Is there a complete gap above band 3 of a hexagonal lattice with plane group p6mm?

An atom in the infinite continuum has H = −∇² + V with

V = −1.5 [cos x + cos y + cos(x − y)] − [cos(2x − y) + cos(x − 2y) + cos(x + y)] − 0.8 [cos 2x + cos 2y + cos(2x − 2y)] + 0.8 [cos 3x + cos 3y + cos(3x − 3y)].

The coordinates are the phases bᵢ·r of the cell's reciprocal basis, so ∇² = ∂x² + ∂x∂y + ∂y², with energies in units of ħ²b₁²/2m. Reciprocal vectors G = (h, j) have integer entries, and |G|² = h² + hj + j². Bound Δ = min E₄(k) − max E₃(k), over the whole Brillouin zone of the primitive cell.

Bounds are rounded outwards (lower ones down, upper ones up), and squared distances are rounded up. Percentages and bounds on Δ come from the printed numbers, unless marked “before rounding” or “by slope”.

Term by term V ≥ −(1.5×3 + 1×3 + 0.8×3 + 0.8×3) = −12.3, and subdividing the cell proves V ≥ v = −7.51.

Symmetry and time reversal leave 1/12 of the zone, a triangle with corners Γ = (0, 0), M = (1/2, 0) and K = (1/3, 1/3), where |k|² ≤ 1/3. Plane waves up to a cutoff give upper bounds. On the rest H(k) ≥ d(G) = (|G| − |k|max)² − 7.51. If every d exceeds 1.2, subtracting Σ V|G⟩⟨G|V/(d − 1.2) over them (Schur) gives a lower matrix, whose levels below 1.2 are lower bounds at every k. Where a coarse search puts the edges, the two matrices give:

G² up to | waves | least d | E₃ at Γ | E₄ at Γ
3 | 13 | (√4 − 0.577)² − 7.51 ≈ −5.5 | ≤ 0.25, no lower bound | ≤ 1.12, no lower bound
4 | 19 | (√7 − 0.577)² − 7.51 ≈ −3.2 | ≤ −0.76, no lower bound | ≤ 1.11, no lower bound
13 | 55 | (√16 − 0.577)² − 7.51 ≈ 4.2 | [−1.832, −1.770] | [0.731, 0.814]
27 | 97 | (√28 − 0.577)² − 7.51 ≈ 14.7 | [−1.7824, −1.7812] | [0.79873, 0.79904]
49 | 187 | (√52 − 0.577)² − 7.51 ≈ 36.5 | [−1.78184, −1.78182] | [0.79884, 0.79885]

With 187 waves, the symmetry points and corners show that Δ ≤ 0.8 + 1.79 = 2.59:

k | levels for V = 0 | lower bands, roughly | E₃ | E₄
Γ | 0, 1 (×6) | −4.8, −1.8 | [−1.79, −1.78] | [0.79, 0.80]
M | 1/4 (×2), 3/4 (×2) | −4.8, −1.8 | [−1.79, −1.78] | [0.98, 0.99]
K | 1/3 (×3), 4/3 (×3) | −4.8, −1.8 | [−1.79, −1.78] | [1.09, 1.10]

In between, use that H(k) − |k|² is affine in k. Cut the domain into six cells and freeze the three lowest states of each centre. Their top Ritz value is at least E₃ and convex in k, so the corners prove E₃ ≤ −1.72:

corners | top Ritz value there
Γ, (1/4, 0), (1/12, 1/12) | −1.74, −1.75, −1.77
(1/12, 1/12), (1/4, 0), (1/6, 1/6) | −1.76, −1.76, −1.76
(1/6, 1/6), (1/3, 1/12), K | −1.75, −1.76, −1.72
(1/4, 0), (1/3, 1/12), (1/6, 1/6) | −1.76, −1.76, −1.76
(1/4, 0), M, (1/3, 1/12) | −1.75, −1.75, −1.77
(1/3, 1/12), M, K | −1.76, −1.74, −1.72

For E₄, cut the domain afresh, and in each cell add to the lower matrix a large multiple of the projector on the centre's three lowest states. That has rank three, so the least eigenvalue μ is still at most E₄. For any point c, μ − |k − c|² is concave in k, so its least value at the corners bounds the whole cell. With rounded entries this gives E₄ ≥ 0.79:

corners | μ there | c | squared distance to c | least difference
Γ, (1/8, 0), (1/24, 1/24) | 0.79, 0.81, 0.80 | Γ | 0, 0.02, 0.01 | 0.79
(1/24, 1/24), (1/8, 0), (1/12, 1/12) | 0.80, 0.81, 0.82 | (1/24, 1/24) | 0, 0.01, 0.01 | 0.80
(1/12, 1/12), (1/4, 0), (1/6, 1/6) | 0.82, 0.87, 0.89 | (1/12, 1/12) | 0, 0.03, 0.03 | 0.82
(1/8, 0), (1/4, 0), (1/12, 1/12) | 0.81, 0.87, 0.82 | (1/8, 0) | 0, 0.02, 0.01 | 0.81
(1/6, 1/6), M, K | 0.88, 0.95, 1.06 | (0.19, 0.15) | 0.01, 0.08, 0.09 | 0.87
(1/4, 0), M, (1/6, 1/6) | 0.87, 0.98, 0.88 | (0.23, 0.04) | 0.01, 0.07, 0.02 | 0.86

Conversely, E₃ ≥ −1.78184 at Γ and E₄ ≤ 0.79885 there too, so Δ ≤ 2.58069. The slack is the distance to that, as a share of its size. Now bisect the worst cell repeatedly, each half keeping its parent's bound if that is better. Here the corner values and distances aren't rounded. For comparison, the last column uses only that √(E + 7.51) has slope at most 1 in k, with at least as many cells.

cells | max E₃ ≤ | min E₄ ≥ | Δ ≥ | slack | time | Δ ≥, by slope
1 + 1 | −1.54 | 0.72 | 2.26 | 12% | 25 ms | −0.96
6 + 6 | −1.727 | 0.796 | 2.523 | 2.2% | 0.2 s | 1.01
24 + 24 | −1.768 | 0.798 | 2.566 | 0.57% | 0.8 s | 1.84
100 + 24 | −1.7788 | 0.7988 | 2.5776 | 0.12% | 1.4 s | 2.26
400 + 24 | −1.78143 | 0.79884 | 2.58027 | 0.016% | 3.7 s | 2.44

So 2.58027 ≤ Δ ≤ 2.58069, and the gap is complete. Before rounding, the cutoff's uncertainty in the two levels behind the upper bound makes up 1.8% of this interval. Discarding the cells whose bounds rule them out puts the minimum within 0.0023 of Γ, up to symmetry.

The same proof at other depths gives:

V scaled by | max E₃ | min E₄ | Δ
0.25 | [0.86, 0.87] | [0.76, 0.77] | [−0.11, −0.09]
0.5 | [0.30, 0.31] | [0.64, 0.65] | [0.33, 0.35]
0.75 | [−0.64, −0.62] | [0.76, 0.77] | [1.38, 1.41]
1 | [−1.78184, −1.78143] | [0.79884, 0.79885] | [2.58027, 2.58069]

The gap opens between 0.25 and 0.5 times this depth.